Jaynes–Cummings–Hubbard model on the Shastry–Sutherland lattice at filling 1

Each site of the infinite Shastry–Sutherland lattice (a square lattice with orthogonal diagonals in every second square) holds any number of photons a, and one two-level atom with lowering operator σ, so that n = a†a + σ†σ counts excitations. A site has 4 square bonds and 1 diagonal bond.
H = −Σ_square K_ij − ¼ Σ_diagonal K_ij + Σ u_i, with K_ij = a_i†a_j + h.c. and u = −10(a†σ + σ†a).
Bound e, the lowest energy per site at mean density ⟨n⟩ = 1.

Bounds and percentage ranges are rounded outwards (lower ends down, upper ends up). Gaps and other percentages come from the printed numbers.

Anderson's bound writes H as a sum of overlapping cluster Hamiltonians h, each at least its lowest level. A chemical potential handles the density: replacing u by v = u + 9n shifts e by 9. Each h conserves N = Σ n, so small N can be diagonalized (levels at or near the minimum are rounded down, to certified floors). For the tail of large N, h is bounded by a sum of one-site floors, since ±K_ij ≤ n_i + n_j, and a tangent to the lower polariton, −10√n, gives u ≥ −15/2 − (10/3)n.
A square bond has h = −K₁₂ + (4/17)(v₁ + v₂). On |σ, σ⟩, |a, σ⟩, |a, a⟩, |aσ, 0⟩, |a², 0⟩ (symmetrized) it is [72/17, −(40/17)√2, 0, 0, 0; −(40/17)√2, 72/17, −(40/17)√2, −1, 0; 0, −(40/17)√2, 72/17, 0, −2; 0, −1, 0, 72/17, −(40/17)√2; 0, 0, −2, −(40/17)√2, 72/17]. For N = 0…6 the lowest levels are 0, −0.788, −1.2307, −1.224, −1.027, −0.714, −0.32. For whole n the floor is (1/3)n − 30/17 ≥ 0.33n − 30/17 on each end, so h ≥ 0.33N − 60/17, which is at least −1.2195 from N = 7 on.
A diagonal bond has 1/4 times the h of a square bond.
So e ≥ −9 + 2 × (−1.2307) + 1/2 × (−0.3077) ≥ −11.616.

Trial states bound e from above. The best Gutzwiller product of one-site states that was found has probabilities P(0), P(1), … ≈ 0.230, 0.570, 0.174, 0.024, 0.002, <0.001, … with |⟨a⟩| = 0.78 and |⟨σ⟩| = 0.43. From its unrounded amplitudes, on-site energy −8.52706 and hopping −2.60991 give e ≤ −11.136. Products of clusters of 2 sites, holding 1/4 of the square bonds, give −11.144. Those of 3 sites, holding 1/3 of the square bonds and 2/3 of the diagonal bonds, give −11.148.

In the table, a cluster's bonds first have equal weights within a class, each with its share of its ends. Then each u, n and bond gets its own weight. The chemical potential is optimized for every entry. Sectors up to the listed N (lower for a row's smaller clusters) are certified one by one, on symmetric states, which hold the lowest level by Perron–Frobenius. Gaps from the reweighted bounds to −11.148 are relative to T = 2.60, the size of the hopping energy in the cluster product.
clusters | sites | N ≤ | states in the largest sector | e ≥ (equal) | e ≥ (reweighted) | gap | seconds
bonds | 2, 2 | 18 | 37 | −11.616 | −11.616 | 18% | 0.2
pairs of adjacent bonds of one class + diagonal bonds | 3, 2 | 13 | 352 | −11.456 | −11.449 | 12% | 0.7
triangles | 3 | 13 | 352 | −11.442 | −11.437 | 11% | 0.6
4-rings + diagonal bonds | 4, 2 | 16 | 1517 | −11.380 | −11.378 | 8.8% | 0.8
two triangles on one bond | 4 | 16 | 3017 | −11.361 | −11.361 | 8.2% | 1

For the two triangles on one bond, leaving the weights of n or of u unoptimized gives −11.361 or −11.361. With all weights free, also making equivalent sites agree on every P(n) up to n = 4 adds nothing visible. At the reweighted optimum (−11.361) the 4-site cluster has N = 4, and P(n) ≈ 0.184, 0.643, 0.162, 0.011, <0.001, … on a site of degree 3, against 0.226, 0.575, 0.173, 0.024, 0.002, <0.001, … in the cluster product. Thus −11.361 ≤ e ≤ −11.148, and the Gutzwiller bound is too high by 0.46% to 8.7% of T.

With the hopping scaled by s, using reweighted two triangles on one bond:
s | e ≥ | Gutzwiller e ≤
1/4 | −10.070 | −10.000
1/2 | −10.319 | −10.085
3/4 | −10.769 | −10.531
5/4 | −12.032 | −11.821
3/2 | −12.754 | −12.556
2 | −14.298 | −14.124
As e is concave in s, the true hopping energy at s = 1 is at least (−14.298 + 11.148)/1 = −3.15 and at most (−11.148 + 10.319)/0.5 = −1.658.